He₂³⁺ at a bond length of 1, lowest πg state: a moment bootstrap for the energy, and which identities to add

An electron moves around two fixed nuclei on the z axis: A, of charge 2, at z = −0.5, and B, of charge 2, at z = 0.5. Its distances are a from A and b from B. E is the lowest level with angular momentum 1 about the z axis that is odd in z. In atomic units, without the constant Coulomb energy between A and B,
  H = −∇²/2 + V, with V = −2/a − 2/b.
A large variational calculation gives E ≈ −0.906799 (computed), and the continuum for this symmetry starts at 0. The task is to prove a lower bound without a basis set.

The configurations are |a − b| ≤ 1 ≤ a + b. Let c = (a² + b² − 1)/(2ab), the cosine of the angle between the directions to A and B. Also z = (a² − b²)/2. The lowest state is unique and has no nodes beyond those that its symmetry forces, so it is χ times a function of a and b that is symmetric in a and b, where χ = (x + iy)z. As ∇²χ = 0, ∇²(χf) = χΔf, where Δf = ∇²f + 2∇χ·∇f/χ. Then
  |∇a|² = 1, |∇b|² = 1, ∇a·∇b = c, Δa = 1/(az) + 6/a, Δb = 6/b − 1/(bz).

Let ψ be the lowest state, ⟨X⟩ the mean of X with weight |ψ|², and g = ∇ ln(ψ/χ). For any function f, ⟨f(H − E)⟩ = 0, which after integrating by parts reads
  ⟨f|g|²/2 + f(V − E) − Δf/4⟩ = 0.
For any vector field Y, integrating by parts gives
  ⟨Y·g + div Y/2⟩ = 0,
where div includes the weight |χ|², so that div(h∇v) = ∇h·∇v + hΔv. Here Y and ∇f must stay bounded near the charges, have no jumps, and grow at most like a power, so that no boundary term is left. The bootstrap keeps a few of these identities, forgets that they come from a wave function, and allows any probability distribution of the configuration and of g that satisfies them. The bound is the lowest energy of any allowed distribution. An identity that this distribution already satisfies can't improve it alone. One that it violates may not either, if other distributions tie with it. To prove a bound, add the identities with multipliers, so that f and Y become sums. Completing the square in g gives
  ⟨f(V − E) − Δf/4 + div Y/2 − |Y|²/(2f)⟩ ≤ 0, provided that f ≥ 0.
So if the function in these brackets is nowhere negative with E₀ in place of E, then (E − E₀)⟨f⟩ ≥ 0, and E ≥ E₀. “Proved” means that this was verified rigorously for all configurations by Bernstein subdivision. Proved bounds are rounded down, and the gaps and their percentages come from the bounds and E as printed. Limits are for ε → 0⁺, and a vanishing probability can still add to a mean that is large there. The distributions are rounded, so they meet even the kept identities only to within about 3% of their terms.

Each round scans a list of 16 simple identities for single additions, taking each f with its matching Y. It also looks for groups, by adding all the identities up to some degree and, if they gain, dropping the least useful in turn. It sets aside additions that gain too little, are numerically doubtful, or would bring more than 6 new identities or 17 in all. Of the rest it keeps the one with the largest estimate of ln(old gap/new gap)/(n + 1), even if another has a better bound. Here n is the number of identities added, and the gap is to the computed E. Any other additions shown are picked afterwards, and only if their bounds are worse and don't nearly tie. The tests on the distributions also come afterwards, and play no part in the choice.

Start with (1) and (2):
  (1) f = 1: ⟨|g|²⟩/2 − 2⟨1/a⟩ − 2⟨1/b⟩ − E = 0.
  (2) Y = ∇a + ∇b: ⟨∇a·g⟩ + ⟨∇b·g⟩ + ⟨1/(az)⟩/2 − ⟨1/(bz)⟩/2 + 3⟨1/a⟩ + 3⟨1/b⟩ = 0.
With f = 1 and Y = ∇a + ∇b, E ≥ −2 is proved, which leaves a gap of 1.1 to the computed E.
The allowed distribution with the lowest energy is about this one (computed), which no wave function has:
  probability 1 at a = 1/ε + 1, b = 1/ε (far away, on the axis, on the side of B), with g = −∇a − ∇b
  probability 2ε at a = 1 + ε, b = ε (at B), with g = −∇a − ∇b

Round 1. Some of the candidate identities, tested on this distribution with E = −2:
  (3) f = ab: ⟨ab|g|²⟩/2 + ⟨a/(bz)⟩/4 − ⟨b/(az)⟩/4 − 3⟨a/b⟩/2 − 3⟨b/a⟩/2 − 2⟨a⟩ − 2⟨b⟩ − ⟨c⟩/2 − E⟨ab⟩ = 0.
    Here the left side tends to +∞.
  (4) Y = ab∇a + ab∇b: ⟨ab∇a·g⟩ + ⟨ab∇b·g⟩ − ⟨a/z⟩/2 + ⟨b/z⟩/2 + ⟨a(7 + c)⟩/2 + ⟨b(7 + c)⟩/2 = 0.
    Here the left side tends to −∞.
  (5) f = a + b: ⟨(a + b)|g|²⟩/2 − ⟨1/(az)⟩/4 + ⟨1/(bz)⟩/4 − 3⟨1/a⟩/2 − 3⟨1/b⟩/2 − 4 − 2⟨a/b⟩ − 2⟨b/a⟩ − E⟨a + b⟩ = 0.
    Here the left side tends to +∞.
Adding identities to those kept so far would give (computed):
  (3) and (4): E ≥ −1.06
  (5): E ≥ −1.04
Keep (5). With f = 1 + 0.1a + 0.1b and Y = 1.15∇a + 1.15∇b, E ≥ −1.036 is proved, which leaves a gap of 0.13.
The allowed distribution with the lowest energy is about this one (computed), which no wave function has:
  probability 1 at a = 2.8, b = 1.8 (on the axis, on the side of B), with g = −0.788∇a − 0.788∇b
  probability 0.22ε at a = 1 + ε, b = ε (at B), with g = −1.05∇a − 1.05∇b

Round 2. Some of the candidate identities, tested on this distribution with E = −1.036:
  (6) Y = a∇b + b∇a: ⟨b∇a·g⟩ + ⟨a∇b·g⟩ − ⟨a/(bz)⟩/2 + ⟨b/(az)⟩/2 + 3⟨a/b⟩ + 3⟨b/a⟩ + ⟨c⟩ = 0.
    Here the left side is −2.84 − 4.41 − 0.56 + 0.14 + 5.33 + 1.93 + 1.00 ≈ 0.59.
  (3) as above.
    Here the left side is 6.26 + 0.28 − 0.07 − 2.66 − 0.96 − 5.60 − 3.60 − 0.50 + 5.22 ≈ −1.63.
  (4) as above.
    Here the left side is −7.9 − 7.9 − 0.6 + 0.4 + 11.2 + 7.2 ≈ 2.4.
  (7) Y = a∇a + b∇b: ⟨a∇a·g⟩ + ⟨b∇b·g⟩ + 7 = 0.
    Here the left side is −4.41 − 2.84 + 7.00 ≈ −0.25.
  (8) f = a² + b²: ⟨(a² + b²)|g|²⟩/2 − 7 − 2⟨a²/b⟩ − 2⟨a⟩ − 2⟨b²/a⟩ − 2⟨b⟩ − E⟨a² + b²⟩ = 0.
    Here the left side is 13.8 − 7.0 − 9.2 − 5.6 − 2.3 − 3.6 + 11.5 ≈ −2.4.
  (9) Y = a²∇b + b²∇a: ⟨b²∇a·g⟩ + ⟨a²∇b·g⟩ − ⟨a²/(bz)⟩/2 + ⟨b²/(az)⟩/2 + 3⟨a²/b⟩ + 3⟨b²/a⟩ + ⟨ac⟩ + ⟨bc⟩ = 0.
    Here the left side is −5.1 − 12.4 − 1.2 + 0.3 + 13.7 + 3.5 + 2.8 + 1.8 ≈ 3.4.
  (10) Y = a²∇a + b²∇b: ⟨a²∇a·g⟩ + ⟨b²∇b·g⟩ + ⟨a/z⟩/2 − ⟨b/z⟩/2 + 4⟨a⟩ + 4⟨b⟩ = 0.
    Here the left side is −12.4 − 5.1 + 0.6 − 0.4 + 11.2 + 7.2 ≈ 1.1.
Adding identities to those kept so far would give (computed):
  (6): E ≥ −0.976
  (3) and (4): no gain (meaning under about 1% of what is left to gain)
  (7): E ≥ −1.027
  (8), (9) and (10): E ≥ −0.984
Keep (6). With f = 1 + 0.42a + 0.42b and Y = (1.41 + 0.4b)∇a + (1.41 + 0.4a)∇b, E ≥ −0.977 is proved, which leaves a gap of 0.070.

Round 3. Some of the candidate identities:
  (11) f = a³ + b³: ⟨(a³ + b³)|g|²⟩/2 − 3⟨a/z⟩/4 + 3⟨b/z⟩/4 − 6⟨a⟩ − 6⟨b⟩ − 2⟨a³/b⟩ − 2⟨a²⟩ − 2⟨b³/a⟩ − 2⟨b²⟩ − E⟨a³ + b³⟩ = 0.
Adding identities to those kept so far would give (computed):
  (8), (9) and (10): E ≥ −0.973
  (8) and (11): E ≥ −0.930
Keep (8) and (11). Leaving one of them out would give, for example (computed):
  (8) alone: no gain
  (11) alone: no gain
With f = 1 + 1.58a + 1.58b − 0.29a² − 0.29b² + 0.03a³ + 0.03b³ and Y = (2.62 + 0.83b)∇a + (2.62 + 0.83a)∇b, E ≥ −0.931 is proved, which leaves a gap of 0.024.

Round 4. Adding identities to those kept so far would give (computed):
  (10): E ≥ −0.9250
  (4): E ≥ −0.9294
  (7): E ≥ −0.9274
Keep (10). With f = 1 + 0.764a + 0.764b − 0.18a² − 0.18b² + 0.014a³ + 0.014b³ and Y = (1.716 + 0.3b − 0.05a²)∇a + (1.716 + 0.3a − 0.05b²)∇b, E ≥ −0.9253 is proved, which leaves a gap of 0.019.
One more round was tried, but did not end in a better proved bound.

With 7 identities, the gap is 1.7% of the first one, and 2.0% of the binding energy.